Intensity-dependent Rabi model: bounds on ⟨a†a⟩

A doublet (σz = ±1, σ₊ = σ₋† = |↑⟩⟨↓|) couples to an untruncated oscillator a. In units of a's quantum,
H = a†a + 2.5σz + 0.3(a√(a†a) + √(a†a)a†)(σ₊ + σ₋).
Enclose ⟨a†a⟩ in the lowest of the states that H connects to |0,↓⟩ (no quanta).

Bounds are rounded outwards (lower ones down, upper ones up), and pivots are rounded down. Widths come from the printed numbers.

a√(a†a)σ₊ annihilates |0,↓⟩, and √(a†a)a†σ₊ and √(a†a)a†σ₋ alternately generate |0,↓⟩, |1,↑⟩, |2,↓⟩, |3,↑⟩, |4,↓⟩, …. In this chain d(n) = ⟨n|H|n⟩ and β(n) = ⟨n−1|H|n⟩², counting sites from 0.
|2j,↓⟩: d(2j) = 2j − 2.5, β(2j) = 0.09(2j)².
|2j+1,↑⟩: d(2j+1) = (2j+1) + 2.5 = 2j + 3.5, β(2j+1) = 0.09(2j+1)².
Thus d = −2.5, 3.5, −0.5, 5.5, 1.5, 7.5, 3.5, 9.5, … and β = 0, 0.09, 0.36, 0.81, 1.44, 2.25, 3.24, 4.41, ….

The lowest state is a trial state for H + εa†a, whose lowest level therefore obeys E(ε) ≤ E(0) + ε⟨a†a⟩. So E(0) is needed from above, and E(±ε) from below. The state ψ = (100, −5, 2) has Σψ² = 10029 and Σdψ² = −25000 + 87.5 − 2 = −24914.5, and the links subtract 2(500√0.09 + 10√0.36) ≥ 312, so ⟨H⟩ ≤ (−24914.5 − 312)/10029 ≤ −2.5153. Its own value of a†a, (25 + 8)/10029 ≈ 0.00329, is no bound.

For ε = 0.05, d(2j) = 2.1j − 2.5 and d(2j+1) = 2.1j + 3.55. For any weight q > 0, a link can lower the energy by at most qψ(n)² + (β/q)ψ(n−1)², by a completed square. So H ≥ diag R, with R(n) = d(n) − q(n) − β(n+1)/q(n+1) and q(0) = 0. The weights q(2j) = 0.75(2j) and q(2j+1) = 0.75(2j+1) give
R(2j) = 2.1j − 2.5 − 0.75(2j) − 0.12(2j+1) = 0.36j − 2.62,
R(2j+1) = 2.1j + 3.55 − 0.75(2j+1) − 0.12(2j+2) = 0.36j + 2.56.
Beyond site 3, R(n) ≥ R(4) = −1.9 ≥ x = −2.5154, so there the pivots of H − x, eliminated inwards by p(n) = d(n) − x − β(n+1)/p(n+1), are at least q(n). From q(4) = 3, rounding down:
p(3): 8.1654 − 1.44/3 → 7.6854
p(2): 2.1154 − 0.81/7.6854 → 2.01
p(1): 6.0654 − 0.36/2.01 → 5.8862
p(0): 0.0154 − 0.09/5.8862 → 0.0001
All are positive, so E(0.05) ≥ −2.5154.

For ε = −0.05, d(2j) = 1.9j − 2.5 and d(2j+1) = 1.9j + 3.45. The same q gives R(2j) = 0.16j − 2.62 and R(2j+1) = 0.16j + 2.46. Beyond site 3, R(n) ≥ R(4) = −2.3 ≥ x = −2.5158, and from q(4) = 3:
p(3): 7.8658 − 1.44/3 → 7.3858
p(2): 1.9158 − 0.81/7.3858 → 1.8061
p(1): 5.9658 − 0.36/1.8061 → 5.7664
p(0): 0.0158 − 0.09/5.7664 → 0.0001
So E(−0.05) ≥ −2.5158.

Hence ⟨a†a⟩ ≥ (−2.5154 + 2.5153)/0.05 = −0.002 (which is trivial) and ⟨a†a⟩ ≤ (−2.5153 + 2.5158)/0.05 = 0.01. With more digits in the energies, and ⟨a†a⟩ ≈ 0.00318 as the scale:
last site kept | ε | lower | upper | width/⟨a†a⟩
1 | ±0.1 | −0.01 | 0.46 | 148
1 | ±0.01 | −0.06 | 0.07 | 41
1 | ±0.001 | −0.62 | 0.63 | 393
3 | ±0.1 | 0.00304 | 0.00333 | 0.091
3 | ±0.01 | 0.00299 | 0.00336 | 0.12
3 | ±0.001 | 0.0014 | 0.0049 | 1.1
6 | ±0.1 | 0.00306 | 0.00332 | 0.082
6 | ±0.01 | 0.003165 | 0.003190 | 0.0079
6 | ±0.001 | 0.0031753 | 0.0031796 | 0.0014

The curvature −E″(0) ≈ 0.0025 adds about 0.0025|ε| to the width at small ε, while errors in the energies are divided by |ε|. From the row with last site 6 and ε = ±0.001, 0.0031753 ≤ ⟨a†a⟩ ≤ 0.0031796.